The critical coupling of a confined well on the line

(a) A particle on the line is kept in |x| < 1, with ∂ψ/∂n = −4ψ at |x| = 1. It has H = p² − λv, with ħ = 1 and v = |x|. Enclose the coupling λ₁ above which it has a negative level.
(b) Enclose the coupling λ₁ above which it has a negative level among odd states. The rest is as in (a).

Bounds are rounded outwards (lower ones down, upper ones up), and β is rounded up. Gaps and percentages come from the rounded numbers as printed.

(a) The lowest state f is even, so work on 0 < x < 1. The wall sets f′(1) = −4f(1). Let G invert f ↦ −f″; here Gxⁿ = ((n + 6)/4 − xⁿ⁺²)/((n + 1)(n + 2)). Then 1/λ₁ is the top eigenvalue of the positive Birman–Schwinger operator K = Gv. The trace of K is (Gv)(0) = 7/24, so λ₁ ≥ 24/7 > 3.42857.

For f > 0 and g = Kf, −g″ = vf, so Barta's inequality and the Rayleigh quotient of g give inf f/g ≤ λ₁ ≤ ∫vfg/∫vg². Integrals use ∫xⁿ = 1/(n + 1) with the weight.

With f = 1, vf = x and g = (1/24)h, where h = 7 − 4x³.
  (7 − 4x³)(f/g − 24/7) = 96x³/7 ≥ 0
  ∫vfh = 7/2 − 4/5 = 27/10
  ∫vh² = 49/2 − 56/5 + 2 = 153/10
So λ₁ ≥ 24/7 > 3.42857 and λ₁ ≤ 24·(27/10)/(153/10) = 72/17 < 4.23530.

With f = 7 − 4x³, vf = 7x − 4x⁴ and g = (1/120)h, where h = 205 − 140x³ + 16x⁶.
  (205 − 140x³ + 16x⁶)(f/g − 168/41) = 3840x³/41 − 2688x⁶/41 = x³(1 − x)(2688/41 + 2688x/41 + 2688x²/41) + 1152x³/41 ≥ 0
  ∫vfh = 1435/2 − 360 + 84 − 64/11 = 9585/22
  ∫vh² = 42025/2 − 11480 + 3270 − 4480/11 + 128/7 = 1911681/154
So λ₁ ≥ 168/41 > 4.09756 and λ₁ ≤ 120·(9585/22)/(1911681/154) = 99400/23601 < 4.21169.

By the trace, K's other eigenvalues are at most 7/24 − 23601/99400 ≤ 0.055 = β. This f has ∫vf² = 49/2 − 56/5 + 2 = 153/10, and Temple's inequality for K gives λ₁ ≥ (∫vfg − β∫vf²)/(∫vg² − β∫vfg) = (639/176 − 0.055·(153/10))/(212409/246400 − 0.055·(639/176)) > 4.21096.

So 4.21096 ≤ λ₁ ≤ 4.21169, a gap of 0.017% of λ₁ itself. Numerically (uncertified) λ₁ ≈ 4.211369. On the same scale the lower bounds 3.42857, 3.42857, 4.09756 and 4.21096 miss it by 19%, 19%, 2.7% and 0.0097%, and the upper bounds 4.23530 and 4.21169 by 0.57% and 0.0076%.

(b) Writing ψ = xf(|x|) makes f a radial function in 3 dimensions, with ∇²f = f″ + 2f′/x and weight x². Below, x stands for |x|. The wall sets f′(1) = −5f(1). Let G invert f ↦ −∇²f; here Gxⁿ = ((n + 7)/5 − xⁿ⁺²)/((n + 2)(n + 3)). The trace of K is (Gv)(0) = 2/15, so λ₁ ≥ 15/2 = 7.5.

For f > 0 and g = Kf, −∇²g = vf, so Barta's inequality and the Rayleigh quotient of g give inf f/g ≤ λ₁ ≤ ∫vfg/∫vg². Integrals use ∫xⁿ = 1/(n + 3) with the weight.

With f = 1, vf = x and g = (1/60)h, where h = 8 − 5x³.
  (8 − 5x³)(f/g − 15/2) = 75x³/2 ≥ 0
  ∫vfh = 2 − 5/7 = 9/7
  ∫vh² = 16 − 80/7 + 5/2 = 99/14
So λ₁ ≥ 15/2 = 7.5 and λ₁ ≤ 60·(9/7)/(99/14) = 120/11 < 10.9091.

With f = 8 − 5x³, vf = 8x − 5x⁴ and g = (1/210)h, where h = 169 − 140x³ + 25x⁶.
  (169 − 140x³ + 25x⁶)(f/g − 497/50) = 7/50 + 1708x³/5 − 497x⁶/2 = x³(1 − x)(497/2 + 497x/2 + 497x²/2) + 931x³/10 + 7/50 ≥ 0
  ∫vfh = 338 − 1965/7 + 90 − 125/13 = 12528/91
  ∫vh² = 28561/4 − 6760 + 2805 − 7000/13 + 625/16 = 558657/208
So λ₁ ≥ 497/50 = 9.94 and λ₁ ≤ 210·(12528/91)/(558657/208) = 74240/6897 < 10.7642.

By the trace, K's other eigenvalues are at most 2/15 − 6897/74240 ≤ 0.041 = β. This f has ∫vf² = 16 − 80/7 + 5/2 = 99/14, and Temple's inequality for K gives λ₁ ≥ (∫vfg − β∫vf²)/(∫vg² − β∫vfg) = (2088/3185 − 0.041·(99/14))/(62073/1019200 − 0.041·(2088/3185)) > 10.7462.

So 10.7462 ≤ λ₁ ≤ 10.7642, a gap of 0.17% of λ₁ itself. Numerically (uncertified) λ₁ ≈ 10.75873. On the same scale the lower bounds 7.5000, 7.5000, 9.9400 and 10.7462 miss it by 30%, 30%, 7.6% and 0.12%, and the upper bounds 10.9091 and 10.7642 by 1.4% and 0.051%.